Closed-form bounds for a C₂₃H₁₇ radical with four hexagons in the Hubbard model

The molecule is C₂₃H₁₇, with the SMILES C=Cc1ccc2c(ccc3cccc([CH]c4ccccc4)c32)c1. Its 23 carbons, numbered in that order, have one π orbital each, and the 26 bonds are 1–2–…–21, 3–23, 6–22, 7–23, 10–22, 14–22 and 16–21. The Hamiltonian is H = −t Σ hᵢⱼ + U Σ nᵢ↑nᵢ↓, where hᵢⱼ = Σσ (c†ᵢσ cⱼσ + h.c.) hops along a bond. Here t = 1 and U = 1, so energies are in units of t.

We bracket E₀, the lowest energy of this finite lattice model with 23 π electrons, from the bond graph and its spectrum. Working figures are rounded, while bounds come from interval arithmetic.

Bounds are rounded outwards (lower ones down, upper ones up), and working figures to the nearest. Gaps and percentages come from the printed bounds.

The graph is bipartite, with the 12 atoms 1, 3, 5, 7, 9, 11, 13, 15, 17, 19, 21 and 22 on one sublattice and 11 on the other, so by Lieb's theorem the ground state has spin 1/2. Its adjacency matrix A has one zero eigenvalue, and the others are ±x, where y = x² solves y¹¹ − 26y¹⁰ + 289y⁹ − … − 283 = 0. So x = 2.48915, 2.17504, 2.03341, 1.67179, 1.51968, 1.31028, 1.14307, 1 (twice), 0.67895 and 0.59148. Dropping the repulsion gives E₀ ≥ −2Σx ≥ −31.226.

At half filling the repulsion equals 0.5Σ(nᵢ − 1)². Shared equally among each atom's bonds, it leaves 26 dimers, whose lowest states are singlets at w/2 − √(w²/4 + 4), with w the mean of 1/degree over the two ends.

degrees | bonds | w | energy ≥
1 and 2 | 1 | 3/4 | −1.6599
2 and 2 | 8 | 1/2 | −1.7656
2 and 3 | 13 | 5/12 | −1.8025
3 and 3 | 4 | 1/3 | −1.8403

These add up to −46.5784, worse than dropping the repulsion. Give each atom all of its repulsion and half of each hop. Its d neighbours act as one orbital with hopping √d/2, so that star's lowest energy is 0.25 − √(0.0625 + d). With one of degree 1, 15 of degree 2 and seven of degree 3, E₀ ≥ −0.7808 − 15×1.1862 − 7×1.5000 = −29.0738.

Langer and Mattis's bound splits H − 5.75 by spin, into two copies of Tσ + 0.25Σsᵢ(nᵢσ − ½), where Tσ is one spin's hopping and sᵢ = 2nᵢ,−σ − 1 = ±1 is conserved. With s the diagonal matrix of those signs, each is at least −½tr√(A² + 0.0625 − 0.25(As + sA)). Changing sign on one sublattice reverses only the last term, so by concavity it can be dropped:
E₀ ≥ 5.75 − tr√(A² + 0.0625) ≈ 5.75 − 2(2.5017 + 2.1894 + 2.0487 + 1.6904 + 1.5401 + 1.3339 + 1.1701 + 2×1.0308 + 0.7235 + 0.6421) − 0.25 = −26.3030, and the certified bound is E₀ ≥ −26.303.

For upper bounds, let the two spins fill the negative levels of −A with opposite staggered potentials ±Δ. At Δ = 0.05, with ω = √(x² + Δ²), each eigenvalue ±x contributes −x²/ω to the hopping energy and Δ/ω to the total staggered moment.

x | eigenvalues | ω | x²/ω | Δ/ω
2.48915 | 2 | 2.4897 | 2.4886 | 0.0201
2.17504 | 2 | 2.1756 | 2.1745 | 0.0230
2.03341 | 2 | 2.0340 | 2.0328 | 0.0246
1.67179 | 2 | 1.6725 | 1.6711 | 0.0299
1.51968 | 2 | 1.5205 | 1.5189 | 0.0329
1.31028 | 2 | 1.3112 | 1.3094 | 0.0381
1.14307 | 2 | 1.1442 | 1.1419 | 0.0437
1.00000 | 4 | 1.0012 | 0.9988 | 0.0499
0.67895 | 2 | 0.6808 | 0.6771 | 0.0734
0.59148 | 2 | 0.5936 | 0.5894 | 0.0842
0.00000 | 1 | 0.0500 | 0.0000 | 1.0000

The hopping energy is −31.2026, and the moment per atom is m = 0.08432. Each atom's double occupancy is (1 − mᵢ²)/4, and uneven moments only lower the total, so this spin-density wave's repulsion is at most 5.75(1 − m²) ≈ 5.7091, and E₀ ≤ −25.493. A self-consistent unrestricted determinant reaches −25.532, with |n↑ − n↓| = 0.43 (15), 0.16 (13), 0.15 (11), 0.11 (17, 19, 21), 0.07 (22), 0.04 (12, 14, 16), 0.03 (18, 20), 0.02 (1, 3, 5, 7, 8, 9, 10) and 0.01 (2, 4, 6, 23) on the atoms in brackets.

A product of singlets puts the six-electron ground state on the hexagons {3, 4, 5, 6, 7, 23}, {10, 11, 12, 13, 14, 22} and {16, 17, 18, 19, 20, 21} (at most −6.6011 each) and the two-electron one on 1–2 and 8–9 (0.5 − √4.25 = −1.5616 each), and leaves one electron on atom 15. The other six bonds average to zero, so E₀ ≤ −22.926.

With the unrestricted determinant, −26.303 ≤ E₀ ≤ −25.532, a gap of 3.0% of that state's binding energy from separate atoms. The ground state is also a trial state at any other U′, with energy E₀ + (U′ − 1)D, where D = Σ⟨nᵢ↑nᵢ↓⟩. Langer and Mattis's bound is −31.226 at U′ = 0 and −20.813 at U′ = 2.5, so (−20.813 + 25.532)/1.5 ≤ D ≤ (−25.532 + 31.226)/1. The mean double occupancy D/23 therefore lies between 0.136 and 0.248.